Raising a lower bound with T1 and T2 operators, a few at a time: 8 electrons in 7 orbitals of aminoacetonitrile with its C2–C3 bond stretched to 1.95 Å

Aminoacetonitrile (C₂H₄N₂, SMILES NCC#N, with its heavy atoms numbered from the left), with its C2–C3 bond stretched from 1.45 to 1.95 Å. Its heavy atoms lie in the xy plane. Bond lengths in Å: C3–N4 1.14. We keep 8 electrons in 7 localized RHF/6-31G orbitals, and freeze the other 22. Filled in the mean field: 1 = σ(C2–C3), 2 = sp(N4), 3 = π(C3–N4), 4 = πz(C3–N4). Empty: 5 = π*(C3–N4), 6 = πz*(C3–N4), 7 = σ*(C2–C3).

Let a_p and b_p remove an up and a down electron from orbital p, and E_pq = a_p†a_q + b_p†b_q. Then H = Σ h_pq E_pq + ½ Σ (pq|rs) (E_pq E_rs − δ_qr E_ps) is defined by these rounded integrals, with h_pq = h_qp and (pq|rs) = (qp|rs) = (rs|pq). Any others are set to zero. That can drop small repulsion integrals, apart from their mean field, which we add to h. With that and the rounding, this H is only a model of the active space. Energies are in millihartree.
h11 = −3056, h22 = −3680, h33 = −3533, h44 = −3534, h55 = −3240, h66 = −3238, h77 = −2172, h12 = 73, h13 = 6, h17 = 490, h23 = 1, h27 = 88, h35 = 221, h46 = 221, h57 = 9
(11|11) = 575, (11|22) = 238, (11|33) = 358, (11|44) = 358, (11|55) = 404, (11|66) = 405, (11|77) = 504, (22|22) = 762, (22|33) = 484, (22|44) = 485, (22|55) = 498, (22|66) = 497, (22|77) = 204, (33|33) = 519, (33|44) = 477, (33|55) = 526, (33|66) = 487, (33|77) = 290, (44|44) = 520, (44|55) = 487, (44|66) = 526, (44|77) = 290, (55|55) = 558, (55|66) = 514, (55|77) = 325, (66|66) = 558, (66|77) = 325, (77|77) = 563
(13|13) = 23, (14|14) = 23, (15|15) = 40, (16|16) = 40, (17|17) = 133, (23|23) = 44, (24|24) = 44, (25|25) = 56, (26|26) = 56, (27|27) = 5, (34|34) = 21, (35|35) = 159, (36|36) = 16, (37|37) = 9, (45|45) = 16, (46|46) = 159, (47|47) = 9, (56|56) = 22, (57|57) = 18, (67|67) = 18
(11|17) = −65, (11|27) = 13, (11|35) = 110, (11|46) = 110, (22|12) = −8, (22|17) = −48, (22|27) = −42, (22|35) = −174, (22|46) = −174, (33|12) = −10, (33|17) = −89, (33|27) = −16, (33|35) = −40, (33|46) = −35, (44|12) = −10, (44|17) = −89, (44|27) = −16, (44|35) = −36, (44|46) = −41, (55|12) = −10, (55|17) = −106, (55|27) = −15, (55|35) = −21, (55|46) = −21, (66|12) = −10, (66|17) = −106, (66|27) = −15, (66|35) = −20, (66|46) = −21, (77|12) = 8, (77|17) = 43, (77|27) = 20, (77|35) = 80, (77|46) = 80
(12|17) = 8, (13|15) = 29, (13|25) = −5, (13|37) = −14, (13|57) = −19, (14|16) = 29, (14|47) = −13, (14|67) = −19, (15|25) = −13, (15|37) = −18, (15|57) = −25, (16|26) = −13, (16|47) = −17, (16|67) = −25, (17|27) = 9, (17|35) = −38, (17|46) = −38, (23|25) = −46, (24|26) = −46, (27|35) = 16, (27|46) = 16, (34|56) = 19, (35|46) = 128, (36|45) = 16, (37|57) = 12, (47|67) = 12

E₀ is the lowest energy of this finite-basis H for 8 electrons with total spin 0. ⟨H⟩ is linear in the moments γ_pq = ⟨E_pq⟩ and Γ(pq|rs) = ⟨E_pq E_rs⟩ − δ_qr γ_ps, the spin-free one- and two-electron reduced density matrices (RDMs). As H is real, we can take the state to be real, with γ_pq = γ_qp and Γ(pq|rs) = Γ(rs|pq) = Γ(qp|sr). Minimizing ⟨H⟩ over all values of the moments that meet a chosen set of necessary conditions is a semidefinite program, and gives a lower bound (the variational 2-RDM method, or bootstrap).

Our operators are the excitations E_pq, the triplet excitations M_pq = √6 b_p†a_q, the singlet pairs S_pq = b_q a_p + b_p a_q, the triplet pairs T_pq = √6 a_q a_p, the hole pairs S† and T†, and c_p = √2 a_p and c†. The square roots only clear fractions. Averaging a state over all directions of its spin leaves γ and Γ unchanged, so we always do so, for trial states too. Then γ and Γ determine the averages of our operators' products, through ⟨a_p†a_q⟩ = γ_pq/2, ⟨a_p†b_r†b_s a_q⟩ = [2Γ(pq|rs) + Γ(ps|rq)]/6 and ⟨a_p†a_r†a_s a_q⟩ = [Γ(pq|rs) − Γ(ps|rq)]/6, and the same with a and b exchanged.

The N-representability conditions that we impose are:
- Sum rules, two for the number of electrons and one for the total spin: Σ γ_pp = 8, Σ_r Γ(pq|rr) = 7γ_pq and Σ_r Γ(pr|rq) = −2γ_pq.
- The square O†O has ⟨O†O⟩ ≥ 0 for every real combination O of the operators in a chosen basis, so that their moment matrix ⟨A†B⟩ is positive semidefinite. It has a block for each type of operator, and the constant 1 counts as type E. Complete blocks give the P (S, T), Q (S†, T†) and G (E, M) conditions.

For a cubic operator O, the three-body terms cancel in the anticommutator {O†, O} = O†O + OO†, which we take as its square. So ⟨{O†, O}⟩ ≥ 0 is one more condition on the same moments (Erdahl). Cubic operators in the basis get blocks of their own, with entries ⟨{A†, B}⟩. The blocks Ec and Ma hold the products E_pq c_r (spin 1/2) and M_pq a_r (spin 3/2), and if complete they give the T2 condition. Sc and Ta hold S_pq c_r (spin 1/2) and T_pq a_r (spin 3/2), and give T1. Not all are independent, as S_pq c_r + S_qr c_p + S_rp c_q = 0.

This H is small enough to diagonalize, so we do that first. To make a trial state, we take the main kets of the exact lowest state, and optimize and round their amplitudes. This trial state, which we don't normalize, gives an upper bound. In its kets, pq creates the singlet pair a_p†b_q† + a_q†b_p†, and pp creates a_p†b_p†.
ψ = 1000|11 22 33 44⟩ − 138|11 22 33 66⟩ − 138|11 22 44 55⟩ − 122|22 33 44 77⟩ − 57|11 22 35 46⟩ + 43|11 22 55 66⟩ − 39|11 33 44 55⟩ − 39|11 33 44 66⟩ + 33|11 22 34 56⟩ − 33|13 22 44 57⟩ − 31|14 22 33 67⟩ + 25|17 22 33 44⟩ − 22|22 33 44 55⟩ − 22|22 33 44 66⟩ + 19|22 33 66 77⟩ + 19|22 44 55 77⟩ − 16|11 22 33 55⟩ − 16|11 22 44 66⟩ + 13|11 27 33 44⟩ + 13|12 33 44 77⟩ − 12|12 33 44 55⟩ − 12|12 33 44 66⟩ + 10|11 22 35 44⟩ − 10|11 27 33 46⟩ − 10|11 27 35 44⟩ + 9|11 22 33 46⟩ + 7|11 33 46 55⟩ + 7|11 35 44 66⟩ + 7|22 35 46 77⟩ + 6|13 22 57 66⟩ + 6|14 22 55 67⟩ − 6|17 22 33 66⟩ − 6|17 22 44 55⟩ − 6|22 55 66 77⟩ − 5|22 34 56 77⟩ + 5|33 44 55 77⟩ + 5|33 44 66 77⟩ − 4|11 22 33 77⟩ − 4|11 22 44 77⟩ + 4|11 33 55 66⟩ + 4|11 44 55 66⟩ − 4|22 33 46 55⟩ − 4|22 33 46 77⟩ − 4|22 35 44 66⟩ − 4|22 35 44 77⟩ + 3|11 27 35 66⟩ + 3|11 27 46 55⟩ − 3|17 33 44 55⟩ − 3|17 33 44 66⟩ + 3|22 33 55 66⟩ + 3|22 44 55 66⟩ − 2|12 33 46 77⟩ + 2|12 33 55 66⟩ + 2|12 44 55 66⟩ + 2|15 23 44 77⟩ + 2|17 22 34 56⟩ − 2|17 22 35 44⟩ − 2|17 22 35 66⟩ − 2|17 22 46 55⟩ + 2|17 22 55 66⟩
Its energy is U ≈ −16052.741, and its correlation energy, counted from its first ket, is 113. The orbitals hold 1.96, 1.99, 1.93, 1.93, 0.07, 0.07 and 0.04 electrons, each rounded separately. By the gap we mean U minus the lower bound, and by a gain or loss a rise or fall of the lower bound. We also use E₀ to judge our progress and decide when to stop.

We start with every linear and quadratic operator in the basis. The bound is then −16064.53.

At each step we look for single operators or small groups that would rule out the current minimizer, and shortlist them, mainly by cheap estimates that use ψ. We try each candidate by solving again, and keep the one that raises the bound most per operator. Those that we show or work through are picked afterwards: the winner, and a sample that favours large gains and violations. Choices are made before rounding, and ties or very near ties are broken arbitrarily. Gains, losses and computed bounds follow from the rounded gaps, so a very small gain or loss shows as zero. Moments, matrix entries, weights and other diagnostics are each rounded from unrounded values, so they can disagree in the last digits, or show as zero when small. Numbers are computed in floating point unless they are called proved. Proved bounds are rounded outwards, and the windows between them come from the printed numbers, as do percentages. By the minimizer we mean the optimal moments, taken near their analytic centre if they aren't unique.

The dual solution is a certificate: it writes ⟨H⟩ as the bound plus nonnegative terms, such as weighted squares. A term's slack is its value in ψ, so the slacks add up to the gap and show where the bound, or ψ, falls short. In a tight certificate, an operator's square can therefore have a large weight only if the operator nearly annihilates ψ. A certificate's split into squares isn't unique, so squares that we quote in different places can come from different splits. If a square averages to −v at the minimizer, forcing it up to zero should raise the bound by about kv²/2, where k is its stiffness. A new operator often gains more than that, since it allows other squares too. One extra solve gives the stiffness of every square: 1/k = gᵀ(∇²Φ)⁻¹g, where g is the gradient of that average with respect to the independent moments, and Φ = −μ Σ log det is the interior-point solver's barrier, summed over the blocks and scalar inequalities, at the central path's point with μ = gap/200.

Step 1. The gap is 11.79. We try 22 candidates, and show 11.
Slack in each block or other part of the certificate, leaving out any that rounds to zero: E 6.6, M 1.9, S 0.6, S† 1.9, T† 0.8.
(a) The minimizer has Γ(13|57) = 0.051 (0.038 in ψ; coefficient −38 in ⟨H⟩, counting every term with this moment) and Γ(14|67) = 0.049 (0.037 in ψ; coefficient −38 in ⟨H⟩). For A = M11a7, B = M31a5 and C = M41a6,
⟨{A†, A}⟩ = 3γ11 − 3Γ(11|11) − Γ(11|77) − 2Γ(17|71) = 0.006
⟨{A†, B}⟩ = −2Γ(13|57) − Γ(17|53) = −0.08, ⟨{B†, B}⟩ = 3γ33 − 2Γ(11|33) + Γ(11|55) − Γ(13|31) − Γ(15|51) − 2Γ(33|55) − Γ(35|53) = 0.22
⟨{A†, C}⟩ = −2Γ(14|67) − Γ(17|64) = −0.07, ⟨{B†, C}⟩ = −2Γ(34|65) − Γ(35|64) = 0.07, ⟨{C†, C}⟩ = 3γ44 − 2Γ(11|44) + Γ(11|66) − Γ(14|41) − Γ(16|61) − 2Γ(44|66) − Γ(46|64) = 0.20
So O = A + 0.2B + 0.2C has ⟨{O†, O}⟩ = −0.032, against 0.0055 in ψ.
Adding M11a7, M31a5 and M41a6 would give the enlarged matrix the lowest eigenvalue −0.031, whose eigenvector's square has stiffness 3400, which suggests a gain of 1.6. They gain 1.55, though none of them helps alone.
(b) The minimizer has γ77 = 0.052 (0.040 in ψ) and γ66 = 0.083 (0.072 in ψ). For A = T16a7,
⟨{A†, A}⟩ = 6 − 3γ11 − 3γ66 − 3γ77 + Γ(11|66) + Γ(11|77) − Γ(16|61) − Γ(17|71) + Γ(66|77) − Γ(67|76) = −0.0053
So O = A has ⟨{O†, O}⟩ = −0.0053, against 0.010 in ψ.
Adding T16a7 would give eigenvalue −0.0053 and stiffness 910, so we expect 0.01. It gains 0.01.
Gains from other candidates: E54c6 → 0.03; E63c5 → 0.04; M11a7 and M31a5 → 0.36; M41a7 → 0.01; S16c7 → 0.03; S17c2 and S77c1 → 0.21; S36c4 → 0.00; S77c1 → 0.04; T15a7 → 0.00.
We keep M11a7, M31a5 and M41a6.

Step 2. The gap is 10.24. We try 31 candidates, and show 12.
Terms with most slack, taking at most one from each block: the square of E11 + 0.98 E35 + 0.98 E46 − 2.82 + … with weight 188 has 2.0; the square of S22† + 0.84 S11† − 0.45 S12† − 0.26 S17† + … with weight 80 has 1.0.
(a) The minimizer has Γ(45|54) = −0.083 (−0.067 in ψ; coefficient 16 in ⟨H⟩) and Γ(33|44) = 3.733 (3.761 in ψ). For A = S45c3,
⟨{A†, A}⟩ = 4 − 2γ33 − 2γ44 − 2γ55 + Γ(33|44) + Γ(33|55) + 2Γ(44|55) + 2Γ(45|54) = −0.013
So O = A has ⟨{O†, O}⟩ = −0.013, against 0.016 in ψ.
Adding S45c3 would give eigenvalue −0.013 and stiffness 440, so we expect 0.04. It gains 0.03. The new minimizer satisfies this square mainly by moving Γ(44|55) from 0.1226 to 0.1290.
(b) The minimizer has Γ(12|21) = −1.937 (−1.950 in ψ; coefficient 0 in ⟨H⟩) and γ11 = 1.951 (1.959 in ψ). For A = M11a7, B = M22a7, C = M31a5 and D = M41a6,
⟨{A†, A}⟩ = 3γ11 − 3Γ(11|11) − Γ(11|77) − 2Γ(17|71) = 0.031
⟨{A†, B}⟩ = −Γ(11|22) − 2Γ(12|21) = −0.0126, ⟨{B†, B}⟩ = 3γ22 − 3Γ(22|22) − Γ(22|77) − 2Γ(27|72) = 0.007
⟨{A†, C}⟩ = −2Γ(13|57) − Γ(17|53) = −0.068, ⟨{B†, C}⟩ = 0, ⟨{C†, C}⟩ = 3γ33 − 2Γ(11|33) + Γ(11|55) − Γ(13|31) − Γ(15|51) − 2Γ(33|55) − Γ(35|53) = 0.21
⟨{A†, D}⟩ = −2Γ(14|67) − Γ(17|64) = −0.065, ⟨{B†, D}⟩ = 0, ⟨{C†, D}⟩ = −2Γ(34|65) − Γ(35|64) = 0.08, ⟨{D†, D}⟩ = 3γ44 − 2Γ(11|44) + Γ(11|66) − Γ(14|41) − Γ(16|61) − 2Γ(44|66) − Γ(46|64) = 0.20
So O = A + 0.8B + 0.2C + 0.2D has ⟨{O†, O}⟩ = −0.015, against 0.0031 in ψ.
Adding M22a7 would give eigenvalue −0.0089 and stiffness 5000, so we expect 0.20. It gains 0.50.
Gains from other candidates: E36c4 → 0.03; E54c6 → 0.10; E63c5 → 0.10; M13a5 → 0.01; M21a7 → 0.06; M24a6 → 0.05; M31a7 → 0.01; M41a7 → 0.02; M71a2 → 0.44; M72a7 → 0.05.
We keep M22a7, which takes two electrons from sp(N4) and σ*(C2–C3) and puts one into sp(N4).

Step 3. The gap is 9.74. We try 48 candidates, and show 6.
The off-diagonal moments that lower the minimizer's energy most, relative to ψ, are Γ(35|46) = −0.32 (−0.29 in ψ; coefficient 256 in ⟨H⟩), Γ(17|66) = 0.018 (0.004 in ψ; coefficient −212 in ⟨H⟩) and Γ(17|55) = 0.016 (0.004 in ψ; coefficient −212 in ⟨H⟩).
Gains from some candidates: E54c6 → 0.08; E63c5 → 0.09; M11a4, M33a4 and M64a6 → 0.12; M21a2 → 0.24; S11c6, S17c6 and S44c6 → 0.06; S45c3 → 0.02.
A larger group can help where its members can't. So when progress is slow, we may also add many of a block's operators at once, and repeatedly drop those that the certificate needs least. Of the groups along the way that are small enough for one step (never over 14) and keep over 15% of the gain that the pruning starts with, we take the one that gains most per operator. Blocks that are hardly violated or lack fewer than four operators are left out. A dash means that the operators added gain too little to be worth pruning, or that pruning left no such group. In blocks Ec, Ma and Sc the pruning starts from only 64 of the missing operators.
block | lowest eigenvalue if complete | missing operators | gain from all | group left by pruning | its gain | per operator
Ec | −0.042 | 343 | 8.49 | – | – | –
Ma | −0.049 | 143 | 5.01 | M12a7, M23a5, M24a6, M32a5, M42a6, M52a3, M62a4, M71a2 | 1.97 | 0.25
Sc | −0.060 | 147 | 5.05 | S11c7, S55c7, S66c7, S77c1 | 1.07 | 0.27
Ta | −0.0037 | 35 | 0.01 | – | – | –
We keep S11c7, S55c7, S66c7 and S77c1.

Step 4. The gap is 8.67. We try 48 candidates, and show 7.
Gains from some candidates: E36c4 → 0.01; M21a2 → 0.21; M41a4 → 0.02; M72a7 → 0.05; S17c2 and S77c2 → 0.42; S27c1 → 0.07; S77c2 → 0.08.
We again add many operators at once and prune them. In blocks Ec, Ma and Sc the pruning starts from only 64 of the missing operators.
block | lowest eigenvalue if complete | missing operators | gain from all | group left by pruning | its gain | per operator
Ec | −0.035 | 343 | 7.42 | – | – | –
Ma | −0.036 | 143 | 4.08 | M12a7, M23a5, M24a6, M32a5, M42a6, M52a3, M62a4, M71a2 | 1.74 | 0.22
Sc | −0.042 | 143 | 3.98 | S11c3, S11c5, S12c3, S17c5, S22c3, S46c5, S55c3, S56c4, S57c1, S66c3, S77c3 | 0.73 | 0.066
Ta | −0.0094 | 35 | 0.05 | – | – | –
We keep M12a7, M23a5, M24a6, M32a5, M42a6, M52a3, M62a4 and M71a2.

Step 5. The gap is 6.93. We try 51 candidates, and show 10.
Slack by part: E 3.7, M 0.4, S 0.4, S† 1.1, T† 0.1, Ma 0.7, Sc 0.5.
Terms with most slack: the square of E35 + 0.99 E46 + 0.92 E11 − 2.98 + … with weight 192 has 1.8; the square of M11a7 − 0.59 M24a6 − 0.57 M23a5 − 0.39 M12a7 + … with weight 93 has 0.6.
The minimizer has Γ(35|64) = 0.092 (0.078 in ψ; coefficient 256 in ⟨H⟩) and Γ(66|66) = 0.051 (0.044 in ψ). For A = M65a6, B = M43a6 and C = M13a7,
⟨{A†, A}⟩ = 3γ66 − Γ(55|66) − 2Γ(56|65) − 3Γ(66|66) = 0.036
⟨{A†, B}⟩ = −Γ(34|65) − 2Γ(35|64) = −0.106, ⟨{B†, B}⟩ = 3γ44 − 2Γ(33|44) + Γ(33|66) − Γ(34|43) − Γ(36|63) − 2Γ(44|66) − Γ(46|64) = 0.252
⟨{A†, C}⟩ = 0, ⟨{B†, C}⟩ = −2Γ(14|67) − Γ(17|64) = −0.06, ⟨{C†, C}⟩ = 3γ11 − 2Γ(11|33) − 2Γ(11|77) − Γ(13|31) − Γ(17|71) + Γ(33|77) − Γ(37|73) = 0.28
So O = A + 0.4B + 0.1C has ⟨{O†, O}⟩ = −0.010, against 0.014 in ψ.
Adding M13a7, M43a6 and M65a6 would give eigenvalue −0.0093 and stiffness 410, so we expect 0.02. They gain 0.02, and separately they gain 0.00, 0.00 and 0.00.
Other candidates:
add | lowest eigenvector of the enlarged matrix | eigenvalue −v | eigenvector's square in ψ | k | kv²/2 | gain
E36c4 | E36c4 | −0.0070 | 0.0088 | 1100 | 0.03 | 0.04
E43c5, E45c3, E56c5 | E45c3 − 0.3 E43c5 − 0.08 E56c5 | −0.012 | 0.0079 | 800 | 0.06 | 0.07
M21a2 | 0.8 M21a2 − 0.5 M23a5 + 0.3 M24a6 − 0.2 M32a5 + … | −0.0069 | 0.0065 | 820 | 0.02 | 0.04
M32a3 | 0.6 M12a7 + 0.5 M23a5 − 0.4 M22a7 − 0.1 M32a3 + … | −0.0016 | 0.0032 | 7400 | 0.01 | 0.06
M43a6, M65a6 | 0.9 M65a6 + 0.4 M43a6 + 0.05 M23a5 + 0.04 M24a6 + … | −0.0074 | 0.013 | 380 | 0.01 | 0.01
M53a7 | 0.6 M11a7 − 0.4 M23a5 − 0.4 M24a6 − 0.09 M53a7 + … | −0.0015 | 0.0036 | 28000 | 0.03 | 0.07
S17c2 | 0.7 S11c7 − 0.6 S77c1 + 0.3 S17c2 + 0.03 S66c7 + … | −0.0027 | 0.0062 | 13000 | 0.05 | 0.11
S66c1 | 0.7 S77c1 − 0.6 S11c7 − 0.1 S66c1 − 0.03 S66c7 + … | −0.0050 | 0.0093 | 3900 | 0.05 | 0.11
T12a5, T13a7, T23a7 | 0.9 T13a7 + 0.3 T23a7 + 0.2 T12a5 | −0.0067 | 0.0080 | 590 | 0.01 | 0.01
We keep S17c2, which takes three electrons from σ(C2–C3), sp(N4) and σ*(C2–C3). Since S17c2 takes an electron from the nearly empty σ*(C2–C3), and its adjoint puts an electron into the nearly full sp(N4), both nearly annihilate ψ, and its square averages to only 0.015 there. The new certificate has S17c2 in the square of S11c7 − 0.64 S77c1 + 0.25 S17c2 + 0.04 S66c7 + …, with weight 46, and its cross terms with S17c2 supply 46 of the coefficient 146 of γ12 in ⟨H⟩.

Step 6. The gap is 6.82. We try 48 candidates, and show 8.
(a) The minimizer has Γ(36|63) = −0.078 (−0.066 in ψ; coefficient 16 in ⟨H⟩). For A = E36c4,
⟨{A†, A}⟩ = 2γ33 − Γ(33|44) + 2Γ(36|63) + Γ(44|66) = −0.007
So O = A has ⟨{O†, O}⟩ = −0.0070, against 0.0088 in ψ.
Adding E36c4 would give eigenvalue −0.0073 and stiffness 1100, so we expect 0.03. It gains 0.04.
(b) The minimizer has γ77 = 0.046 (0.040 in ψ) and Γ(11|27) = 0.10 (0.05 in ψ; coefficient 26 in ⟨H⟩). For A = S11c7, B = S55c7, C = S11c2 and D = S66c7,
⟨{A†, A}⟩ = 8 − 8γ11 − 4γ77 + 4Γ(11|11) + 4Γ(11|77) = 0.02195
⟨{A†, B}⟩ = 4Γ(15|15) = −0.257, ⟨{B†, B}⟩ = 8 − 8γ55 − 4γ77 + 4Γ(55|55) + 4Γ(55|77) = 7.43
⟨{A†, C}⟩ = −4γ27 + 4Γ(11|27) = 0.209, ⟨{B†, C}⟩ = 0, ⟨{C†, C}⟩ = 8 − 8γ11 − 4γ22 + 4Γ(11|11) + 4Γ(11|22) = 7.77
⟨{A†, D}⟩ = 4Γ(16|16) = −0.260, ⟨{B†, D}⟩ = 4Γ(56|56) = 0.05, ⟨{C†, D}⟩ = 0, ⟨{D†, D}⟩ = 8 − 8γ66 − 4γ77 + 4Γ(66|66) + 4Γ(66|77) = 7.45
So O = A + 0.034B − 0.03C + 0.03D has ⟨{O†, O}⟩ = −0.0013, against 0.0081 in ψ.
Adding S11c2 would give eigenvalue −0.0046 and stiffness 4900, so we expect 0.05. It gains 0.14.
Gains from other candidates: E34c6 and E36c4 → 0.08; M21a2 → 0.04; M43a6 and M65a6 → 0.01; M53a7 → 0.07; M61a6 → 0.03; T12a5, T13a7 and T23a7 → 0.01.
We keep S11c2, which takes three electrons from σ(C2–C3) and sp(N4).

Step 7. The gap is 6.68. We try 48 candidates, and show 7.
(a) The minimizer has Γ(36|63) = −0.077 (−0.066 in ψ; coefficient 16 in ⟨H⟩). For A = E36c4 and B = E34c6,
⟨{A†, A}⟩ = 2γ33 − Γ(33|44) + 2Γ(36|63) + Γ(44|66) = −0.005
⟨{A†, B}⟩ = −γ33 − Γ(34|43) − Γ(36|63) + Γ(46|64) = 0.019, ⟨{B†, B}⟩ = 2γ33 − Γ(33|66) + 2Γ(34|43) + Γ(44|66) = 0.06
So O = A − 0.3B has ⟨{O†, O}⟩ = −0.011, against 0.0093 in ψ.
Adding E34c6 and E36c4 would give eigenvalue −0.010 and stiffness 780, so we expect 0.04. They gain 0.06, and separately they gain 0.00 and 0.02.
(b) The minimizer has γ77 = 0.047 (0.040 in ψ). For A = S77c1, B = S17c2, C = S55c1 and D = S11c2,
⟨{A†, A}⟩ = 8 − 4γ11 − 8γ77 + 4Γ(11|77) + 4Γ(77|77) = 0.01337
⟨{A†, B}⟩ = 2γ27 + 2Γ(12|71) − 2Γ(27|77) = 0.00863, ⟨{B†, B}⟩ = 4 − 2γ11 − 2γ22 − 2γ77 + Γ(11|22) + 2Γ(11|77) + 2Γ(17|71) + Γ(22|77) = 0.0272
⟨{A†, C}⟩ = 4Γ(57|57) = 0.0526, ⟨{B†, C}⟩ = −2Γ(25|75) = −0.0048, ⟨{C†, C}⟩ = 8 − 4γ11 − 8γ55 + 4Γ(11|55) + 4Γ(55|55) = 0.311
⟨{A†, D}⟩ = −4Γ(17|27) = 0.1540, ⟨{B†, D}⟩ = −4γ17 + 4Γ(11|17) + 2Γ(17|22) = 0.216, ⟨{C†, D}⟩ = −4Γ(15|25) = −0.134, ⟨{D†, D}⟩ = 8 − 8γ11 − 4γ22 + 4Γ(11|11) + 4Γ(11|22) = 7.77
So O = A − 0.2B − 0.18C − 0.02D has ⟨{O†, O}⟩ = −0.00049, against 0.013 in ψ.
Adding S55c1 would give eigenvalue −0.0047 and stiffness 3600, so we expect 0.04. It gains 0.09.
Gains from other candidates: M21a2 → 0.05; M21a7 → 0.05; M35a7 → 0.07; M41a4 → 0.03; M52a5 → 0.04.
We keep S55c1, which takes three electrons from σ(C2–C3) and π*(C3–N4).

Step 8. The gap is 6.59. We try 48 candidates, and show 7.
(a) The minimizer has Γ(22|77) = 0.087 (0.079 in ψ). For A = M22a7, B = M21a7 and C = M71a2,
⟨{A†, A}⟩ = 3γ22 − 3Γ(22|22) − Γ(22|77) − 2Γ(27|72) = 0.0041
⟨{A†, B}⟩ = −3Γ(12|22) + Γ(12|77) − Γ(17|72) = −0.0061, ⟨{B†, B}⟩ = 3γ22 − 2Γ(11|22) + Γ(11|77) − Γ(12|21) − Γ(17|71) − 2Γ(22|77) − Γ(27|72) = 0.0076
⟨{A†, C}⟩ = 3Γ(17|27) = −0.116, ⟨{B†, C}⟩ = −3Γ(27|27) = 0.06, ⟨{C†, C}⟩ = 3γ77 + Γ(11|22) − 2Γ(11|77) − Γ(12|21) − Γ(17|71) − 2Γ(22|77) − Γ(27|72) = 5.82
So O = A + 0.6B + 0.01C has ⟨{O†, O}⟩ = −0.0015, against 0.0045 in ψ.
Adding M21a7 would give eigenvalue −0.0056 and stiffness 1900, so we expect 0.03. It gains 0.04.
(b) The minimizer has γ77 = 0.047 (0.040 in ψ). For A = S77c1, B = S66c1, C = S55c1 and D = S11c2,
⟨{A†, A}⟩ = 8 − 4γ11 − 8γ77 + 4Γ(11|77) + 4Γ(77|77) = 0.0139
⟨{A†, B}⟩ = 4Γ(67|67) = 0.056, ⟨{B†, B}⟩ = 8 − 4γ11 − 8γ66 + 4Γ(11|66) + 4Γ(66|66) = 0.32
⟨{A†, C}⟩ = 4Γ(57|57) = 0.045, ⟨{B†, C}⟩ = 4Γ(56|56) = 0.04, ⟨{C†, C}⟩ = 8 − 4γ11 − 8γ55 + 4Γ(11|55) + 4Γ(55|55) = 0.33
⟨{A†, D}⟩ = −4Γ(17|27) = 0.154, ⟨{B†, D}⟩ = −4Γ(16|26) = −0.14, ⟨{C†, D}⟩ = −4Γ(15|25) = −0.15, ⟨{D†, D}⟩ = 8 − 8γ11 − 4γ22 + 4Γ(11|11) + 4Γ(11|22) = 7.77
So O = A − 0.2B − 0.1C − 0.03D has ⟨{O†, O}⟩ = −0.0046, against 0.015 in ψ.
Adding S66c1 would give eigenvalue −0.0075 and stiffness 2000, so we expect 0.06. It gains 0.17.
Gains from other candidates: E36c4 → 0.04; M21a2 → 0.03; M61a6 → 0.03; S44c7 → 0.04; T35a7 and T46a7 → 0.04.
We keep S66c1, which takes three electrons from σ(C2–C3) and πz*(C3–N4).

At steps 1, 5 and 7 we also tried adding many operators at once and pruning them, but got no better small group. With 20 operators added, the bound is −16059.16 and the gap is 6.42. We stop here, after trying two more steps and undoing them, because they gain little per operator. The first one's best candidate, M35a7, would gain only 0.08. Adding many operators at once and pruning them gives no better small group.

To judge what completing one block would gain, we can add up kv²/2 over the negative eigenvectors that it would have at the last minimizer:
block | lowest eigenvalue | Σ kv²/2 | gain
Ma | −0.028 | 1.4 | 2.09
Sc | −0.032 | 1.5 | 1.86
Ta | −0.010 | 0.11 | 0.14
Completing every cubic block would leave a gap of 1.248.

The sum-of-squares certificate for the conditions that we chose, rounded to rational numbers and verified in exact arithmetic, proves E₀ ≥ −16059.17. These are some of its main squares:
weight | operator | slack
250 | E46 + 0.7 E11 + 0.63 E77 − 2.26 + … | 1.5
178 | E35 + 0.46 E11 + 0.42 E77 − 1.46 + … | 0.9
107 | M11a7 − 0.43 M24a6 − 0.4 M23a5 + 0.37 M22a7 + … | 0.5
50 | S11c7 − 0.69 S77c1 + 0.34 S17c2 + 0.07 S55c1 + … | 0.4
39 | M22a7 + 0.45 M24a6 + 0.44 M23a5 + 0.15 M12a7 + … | 0.1
13 | M12a7 + 0.85 M23a5 + 0.8 M24a6 − 0.17 M42a6 + … | 0.1
The sum E11 + E77 counts the electrons in σ(C2–C3) and σ*(C2–C3) together, and that number fluctuates much less than its parts: its variance is 0.0059 in ψ, against 0.071 for E11 alone.
Since M12a7 takes an electron from the nearly empty σ*(C2–C3), and its adjoint puts an electron into the nearly full sp(N4), both nearly annihilate ψ, and its square averages to only 0.12 there.

With the trial state, we have proved −16059.17 ≤ E₀ ≤ −16052.74, a window of 6.43, or 5.7% of ψ's correlation energy. Our earlier diagonalization gave E₀ ≈ −16052.98, so the lower bound is off by 6.19 and the upper by 0.24.